Ground-state bootstrap of a soft mode with three components

On the whole of ℝ³, with ħ = 1, H = ½(p_x² + p_y² + p_z²) + V and
  V = −(x² + y² + z²) − 0.1(x² + y² + z²)² − 0.5(x²y² + x²z² + y²z²) + 0.5(x² + y² + z²)³ − x.
Bound the ground energy E₀ on both sides.

Bounds, including derived ones, are rounded outwards (lower ones down, upper ones up). Widths, growth factors and percentages come from the printed numbers, and keep two significant digits.

Expanded, V = 0.5x⁶ + 1.5x⁴y² + 1.5x⁴z² + 1.5x²y⁴ + 3x²y²z² + 1.5x²z⁴ + 0.5y⁶ + 1.5y⁴z² + 1.5y²z⁴ + 0.5z⁶ − 0.1x⁴ − 0.7x²y² − 0.7x²z² − 0.1y⁴ − 0.7y²z² − 0.1z⁴ − x² − y² − z² − x. The ground state is invariant under z → −z, y → −y and (y, z) → (z, y). The partial derivatives of V are
  V_x = 3x⁵ + 6x³y² + 6x³z² + 3xy⁴ + 6xy²z² + 3xz⁴ − 0.4x³ − 1.4xy² − 1.4xz² − 2x − 1
  V_y = 3x⁴y + 6x²y³ + 6x²yz² + 3y⁵ + 6y³z² + 3yz⁴ − 1.4x²y − 0.4y³ − 1.4yz² − 2y
  V_z = 3x⁴z + 6x²y²z + 6x²z³ + 3y⁴z + 6y²z³ + 3z⁵ − 1.4x²z − 1.4y²z − 0.4z³ − 2z
Stationarity, ⟨[H, O]⟩ = 0, gives
  O = xp_x: ⟨p_x²⟩ = 3⟨x⁶⟩ + 6⟨x⁴y²⟩ + 6⟨x⁴z²⟩ + 3⟨x²y⁴⟩ + 6⟨x²y²z²⟩ + 3⟨x²z⁴⟩ − 0.4⟨x⁴⟩ − 1.4⟨x²y²⟩ − 1.4⟨x²z²⟩ − 2⟨x²⟩ − ⟨x⟩
  O = yp_y: ⟨p_y²⟩ = 3⟨x⁴y²⟩ + 6⟨x²y⁴⟩ + 6⟨x²y²z²⟩ + 3⟨y⁶⟩ + 6⟨y⁴z²⟩ + 3⟨y²z⁴⟩ − 1.4⟨x²y²⟩ − 0.4⟨y⁴⟩ − 1.4⟨y²z²⟩ − 2⟨y²⟩
  O = p_x: 3⟨x⁵⟩ + 6⟨x³y²⟩ + 6⟨x³z²⟩ + 3⟨xy⁴⟩ + 6⟨xy²z²⟩ + 3⟨xz⁴⟩ − 0.4⟨x³⟩ − 1.4⟨xy²⟩ − 1.4⟨xz²⟩ − 2⟨x⟩ − 1 = 0
So E₀ = ⟨ε⟩, with ε = 2x⁶ + 6x⁴y² + 6x⁴z² + 6x²y⁴ + 12x²y²z² + 6x²z⁴ + 2y⁶ + 6y⁴z² + 6y²z⁴ + 2z⁶ − 0.3x⁴ − 2.1x²y² − 2.1x²z² − 0.3y⁴ − 2.1y²z² − 0.3z⁴ − 2x² − 2y² − 2z² − 1.5x.

Every state has ⟨O†O⟩ ≥ 0, and the ground state also has ⟨O†[H, O]⟩ ≥ 0, as O cannot lower its energy. For O = ∂_x + W, with a polynomial W, these are ⟨P⟩ ≥ 0 and ⟨N⟩ ≥ 0, where
  P = xV_x + W² − W_x, N = ½V_xx − 2WV_x + 0.5|∇W|², and likewise in the other variables.

From below:
  O = ∂_x − 0.61 + 0.71x + 0.2x² + 0.74x³ + 0.72xy² + 0.72xz²: P₁ = 3.5476x⁶ + 7.0656x⁴y² + 7.0656x⁴z² + 3.5184x²y⁴ + 7.0368x²y²z² + 3.5184x²z⁴ + 0.296x⁵ + 0.288x³y² + 0.288x³z² + 0.6908x⁴ − 0.3776x²y² − 0.3776x²z² − 0.6188x³ − 0.8784xy² − 0.8784xz² − 3.9599x² − 0.72y² − 0.72z² − 2.2662x − 0.3379
  O = ∂_y + 0.76y + 0.18xy + 0.52x²y + 0.76y³ + 0.62yz²: P₂ = 3.2704x⁴y² + 6.7904x²y⁴ + 6.6448x²y²z² + 3.5776y⁶ + 6.9424y⁴z² + 3.3844y²z⁴ + 0.1872x³y² + 0.2736xy⁴ + 0.2232xy²z² − 0.5772x²y² + 0.7552y⁴ − 0.4576y²z² + 0.2736xy² − 0.52x² − 3.7024y² − 0.62z² − 0.18x − 0.76
  O = ∂_z + 0.76z + 0.18xz + 0.52x²z + 0.62y²z + 0.76z³: P₃ = 3.2704x⁴z² + 6.6448x²y²z² + 6.7904x²z⁴ + 3.3844y⁴z² + 6.9424y²z⁴ + 3.5776z⁶ + 0.1872x³z² + 0.2232xy²z² + 0.2736xz⁴ − 0.5772x²z² − 0.4576y²z² + 0.7552z⁴ + 0.2736xz² − 0.52x² − 0.62y² − 3.7024z² − 0.18x − 0.76
  ε − 0.5P₁ − 0.5P₂ − 0.5P₃ = 0.2262x⁶ + 0.832x⁴y² + 0.832x⁴z² + 0.8456x²y⁴ + 1.8368x²y²z² + 0.8456x²z⁴ + 0.2112y⁶ + 0.8366y⁴z² + 0.8366y²z⁴ + 0.2112z⁶ − 0.148x⁵ − 0.2376x³y² − 0.2376x³z² − 0.1368xy⁴ − 0.2232xy²z² − 0.1368xz⁴ − 0.6454x⁴ − 1.6226x²y² − 1.6226x²z² − 0.6776y⁴ − 1.6424y²z² − 0.6776z⁴ + 0.3094x³ + 0.3024xy² + 0.3024xz² + 0.49995x² + 0.5212y² + 0.5212z² − 0.1869x + 0.92895
This is 0.88 plus a sum of squares, whose exact Gram blocks have sizes 8, 4 and 4.
Hence E₀ ≥ 0.88.

From above:
  O = ∂_x + 3.3x − 0.3y² − 0.3z²: N₄ = 1.8x⁵y² + 1.8x⁵z² + 3.6x³y⁴ + 7.2x³y²z² + 3.6x³z⁴ + 1.8xy⁶ + 5.4xy⁴z² + 5.4xy²z⁴ + 1.8xz⁶ − 19.8x⁶ − 39.6x⁴y² − 39.6x⁴z² − 19.8x²y⁴ − 39.6x²y²z² − 19.8x²z⁴ − 0.24x³y² − 0.24x³z² − 0.84xy⁴ − 1.68xy²z² − 0.84xz⁴ + 10.14x⁴ + 18.24x²y² + 18.24x²z² + 1.5y⁴ + 3y²z² + 1.5z⁴ − 1.2xy² − 1.2xz² + 12.6x² − 1.12y² − 1.12z² + 6.6x + 4.445
  O = ∂_y + 3.4y + 0.4xy: N₅ = −2.4x⁵y² − 4.8x³y⁴ − 4.8x³y²z² − 2.4xy⁶ − 4.8xy⁴z² − 2.4xy²z⁴ − 20.4x⁴y² − 40.8x²y⁴ − 40.8x²y²z² − 20.4y⁶ − 40.8y⁴z² − 20.4y²z⁴ + 1.12x³y² + 0.32xy⁴ + 1.12xy²z² + 1.5x⁴ + 18.52x²y² + 3x²z² + 10.22y⁴ + 18.52y²z² + 1.5z⁴ + 1.6xy² − 0.62x² + 13.08y² − 0.7z² + 1.36x + 4.78
  O = ∂_z + 3.4z + 0.4xz: N₆ = −2.4x⁵z² − 4.8x³y²z² − 4.8x³z⁴ − 2.4xy⁴z² − 4.8xy²z⁴ − 2.4xz⁶ − 20.4x⁴z² − 40.8x²y²z² − 40.8x²z⁴ − 20.4y⁴z² − 40.8y²z⁴ − 20.4z⁶ + 1.12x³z² + 1.12xy²z² + 0.32xz⁴ + 1.5x⁴ + 3x²y² + 18.52x²z² + 1.5y⁴ + 18.52y²z² + 10.22z⁴ + 1.6xz² − 0.62x² − 0.7y² + 13.08z² + 1.36x + 4.78
  −ε − 0.16N₄ − 0.12N₅ − 0.12N₆ − 0.09V_x = 1.168x⁶ + 2.784x⁴y² + 2.784x⁴z² + 2.064x²y⁴ + 4.128x²y²z² + 2.064x²z⁴ + 0.448y⁶ + 1.344y⁴z² + 1.344y²z⁴ + 0.448z⁶ − 0.27x⁵ − 0.636x³y² − 0.636x³z² − 0.174xy⁴ − 0.54xy²z² − 0.174xz⁴ − 1.6824x⁴ − 3.4008x²y² − 3.4008x²z² − 1.3464y⁴ − 2.8248y²z² − 1.3464z⁴ + 0.036x³ + 0.126xy² + 0.126xz² + 0.1328x² + 0.6936y² + 0.6936z² + 0.2976x − 1.7684
This is −2.44 plus a sum of squares, whose exact Gram blocks have sizes 8, 4 and 4.
Hence E₀ ≤ 2.44.

Give weight 1 to x, y and z and weight 3 to each momentum. Both conditions, for all O up to a total weight, and stationarity, for products of two such O, form a semidefinite program in the moments. Its least and greatest ⟨H⟩ bound E₀, and its duals are checked exactly. The width between the bounds is relative to the zero-point energy, E₀ − min V ≈ 2.62.

constraints | free moments | lower | upper | width | seconds
⟨V⟩ with position moments only | 19 | −1.6078 | none | — | 0.02
weight 3, without ⟨O†[H, O]⟩ ≥ 0 | 18 | 0.90 | none | — | 0.04
weight 3 (23 operators) | 24 | 0.90 | 1.99 | 0.42 | 0.06
weight 4 (47 operators) | 52 | 0.967 | 1.039 | 0.027 | 0.2
weight 5 (86 operators) | 94 | 1.0118 | 1.0156 | 0.0015 | 0.9
weight 6 (150 operators) | 150 | 1.013154 | 1.013259 | 4.0×10⁻⁵ | 7
weight 7 (249 operators) | 239 | 1.01322325 | 1.01322344 | 7.3×10⁻⁸ | 40

Trial states give E₀ ≤ 1.091 (Hartree product) and E₀ ≤ 1.01322370 (24 oscillator states a variable). The bootstrap's upper bound passes the first at weight 4.

With constraints left out at weight 5, each bound's distance from the opposite end of the best interval, [1.01322325, 1.01322344], grows by the factor in brackets:

restriction | lower | upper
momenta appear in no product | 0.999 (×10) | 1.88 (×360)
no O above weight 3 mixes three variables | 1.0105 (×1.9) | 1.0185 (×2.2)
⟨O†O⟩ only without momenta | 0.17 (×590) | 1.22 (×87)
⟨O†O⟩ only to weight 4 | 0.985 (×20) | 1.034 (×8.7)
no O of weight 5 acts on x | 0.994 (×14) | 1.033 (×8.3)

The same constraints bound other means. The further columns are uncertified.

mean of | certified at weight 5 | a loose optimum at weight 3, without ⟨O†[H, O]⟩ ≥ 0 | Hartree product state
x | [0.3265, 0.3303] | 0.33 | 0.31
x² | [0.3675, 0.3696] | 0.36 | 0.35
y² | [0.2846, 0.2859] | 0.28 | 0.27
x²y² | [0.0900, 0.0911] | 0.10 | 0.094
y²z² | [0.0716, 0.0729] | 0.083 | 0.073
x⁴ | [0.3198, 0.3228] | 0.33 | 0.28
p_x² | [1.0796, 1.0855] | 1.02 | 1.08

The variance of y is at least 0.284, so the dipole sum rule makes its polarizability at least 4 × 0.284² ≥ 0.322. A Gaussian with variances 0.22, 0.25 and 0.25, centred at (0.29, 0, 0), gives E₀ ≤ 1.245, above the best upper bound by 8.8% of the zero-point energy. The harmonic approximation min V + ½Σω, with min V ≈ −1.608 and ω ≈ 0.24, 0.43, 3.72, gives 0.587, which is provably too low.